The ground-state spin of spins 1 on a closed ladder of 6 rungs with crossed diagonals

All 12 sites have spin s = 1. H = Σ J Sᵢ·Sⱼ over 30 bonds:
J = 4 on 1–2, 1–6, 2–3, 3–4, 4–5, 5–6, 7–8, 7–12, 8–9, 9–10, 10–11, 11–12
J = 2 on 1–8, 1–12, 2–7, 2–9, 3–8, 3–10, 4–9, 4–11, 5–10, 5–12, 6–7, 6–11
J = 1 on 1–7, 2–8, 3–9, 4–10, 5–11, 6–12
Without diagonalizing, which total spin from 0 to 12 has the least energy E(S)? M is the total Sᶻ.

Bounds are rounded outwards (lower ones down, upper ones up). Differences and the percentage come from the printed bounds.

Lieb–Mattis fails on the loop 1–2–7–1, with its 3 antiferromagnetic bonds. A best collinear state turns 2, 4, 6, 8, 10, 12 down and frustrates 1–7, 2–8, 3–9, 4–10, 5–11, 6–12, for an energy −78 + 2×6 = −66 and |M| = 0.

S(A) sums the spins on the sites A, and a ⊗ b → c gives the sizes of two spins and of their sum. In a coupled state Sᵢ acts as gᵢS(A) (projection theorem), with g = 1 at first. Joining A to B adds the energy K times the product S(A)·S(B), where K = Σ J gᵢgⱼ over the bonds between them:
  Align S(1,7) to 2: g = 1/2, inner bonds 1×1 = 1.
  Align S(2,6,8,12) to 4: g = 1/4, inner bonds 2×1×1 = 2.
  Align S(3,5,9,11) to 4: g = 1/4, inner bonds 2×1×1 = 2.
  Align S(4,10) to 2: g = 1/2, inner bonds 1×1 = 1.
  S(3,5,9,11) with S(4,10), 4 ⊗ 2 → 2: product (6 − 20 − 6)/2 = −10, K = 4×4×(1/4)×(1/2) + 4×2×(1/4)×(1/2) = 3, energy −30; g scales by (20 − 10)/6 = 5/3 and −2/3.
  S(2,6,8,12) with S(3,4,5,9,10,11), 4 ⊗ 2 → 2: product (6 − 20 − 6)/2 = −10, K = 4×4×(1/4)×(5/12) + 4×2×(1/4)×(5/12) = 2.5, energy −25; g scales by (20 − 10)/6 = 5/3 and −2/3.
  S(1,7) with S(2…6,8…12), 2 ⊗ 2 → 0: product (0 − 6 − 6)/2 = −6, K = 4×4×(5/12)×(1/2) + 4×2×(5/12)×(1/2) = 5, energy −30.
So min E ≤ 2×1 + 2×2 − 2×30 − 25 = −79, with S = 0. A matrix-product state certifies E(0) ≤ −83.05. Any sector with a lower bound above that is out.

Split H − 12M into solvable pieces and their symmetry images, whose minima add up to a lower bound. M′ is a piece's own M:
  2 S₁·S₂ − 2M′ is least at 1 ⊗ 1 → 0: 2×(−2) − 2×0 = −4 [12 images]
  −3 S₁·S₇ is least at 1 ⊗ 1 → 2: 3×(−1) = −3; likewise S₂·S₈, S₃·S₉, S₄·S₁₀, S₅·S₁₁ and S₆·S₁₂
  S(1,2,7,8)² − 4M′ is least at spin 1: 2 − 4×1 = −2 [6 images]
Bonds in several pieces get their full J: 2×2 = 4 on 1–2; 2×2 − 3 = 1 on 1–7 (and bonds equivalent by symmetry). The pieces' fields total 2×4 + 2×2 = 12 on every site. Subtract the squares' s(s+1) terms, 48. The sum is −12×4 − 6×3 − 6×2 − 48 = −126, so at M = S, E(S) ≥ −126 + 12S. That reaches −83.05 at S ≈ 3.58, and excludes S ≥ 4.

A moment bound minimizes ⟨H⟩ requiring only ⟨O†O⟩ ≥ 0 for spin polynomials O of a given degree (at degree 3, scalars and vectors on connected sites), and that S² acts as S(S+1) in the moments used. Optimality adds two facts about a sector's lowest state: ⟨[H, Sᵢ·Sⱼ×Sₖ]⟩ = 0, and ⟨[O, [H, O]]⟩ ≥ 0 for O = Σ c Sᵢ·Sⱼ. Certified bounds on E(S) (costs are for S = 0), with a dash where one wasn't run:
S | multiplets | degree 1 (7 moments, <0.1 s) ≥ | degree 2 (135, <0.1 s) ≥ | + optimality (135, 0.1 s) ≥ | + degree 3 (1224, 4 s) ≥ | trial ≤
0 | 4213 | −132.001 | −83.486 | −83.388 | −83.081 | −83.050
1 | 11,298 | −130.001 | −81.442 | −81.322 | −80.994 | −80.912
2 | 15,026 | −126.001 | −77.301 | – | – | –
3 | 14,938 | −120.001 | −71.086 | – | – | –
The spins not listed are already excluded.

Degree 1 removes none; degree 2 removes S = 1, 2 and 3. E(0) is enclosed to 0.031 (0.037% of 83.05). So the ground state has S = 0, as the collinear state suggests. The lowest level of another spin lies between −80.994 + 83.05 = 2.056 and −80.912 + 83.081 = 2.169 higher.

Uncertified, symmetrized ⟨Sᵢ·Sⱼ⟩ at S = 0 in the last relaxation (trial state in brackets), for one bond of each symmetry class: −1.32 (−1.32) on 1–2, 0.94 (0.94) on 1–7, −1.05 (−1.05) on 1–8.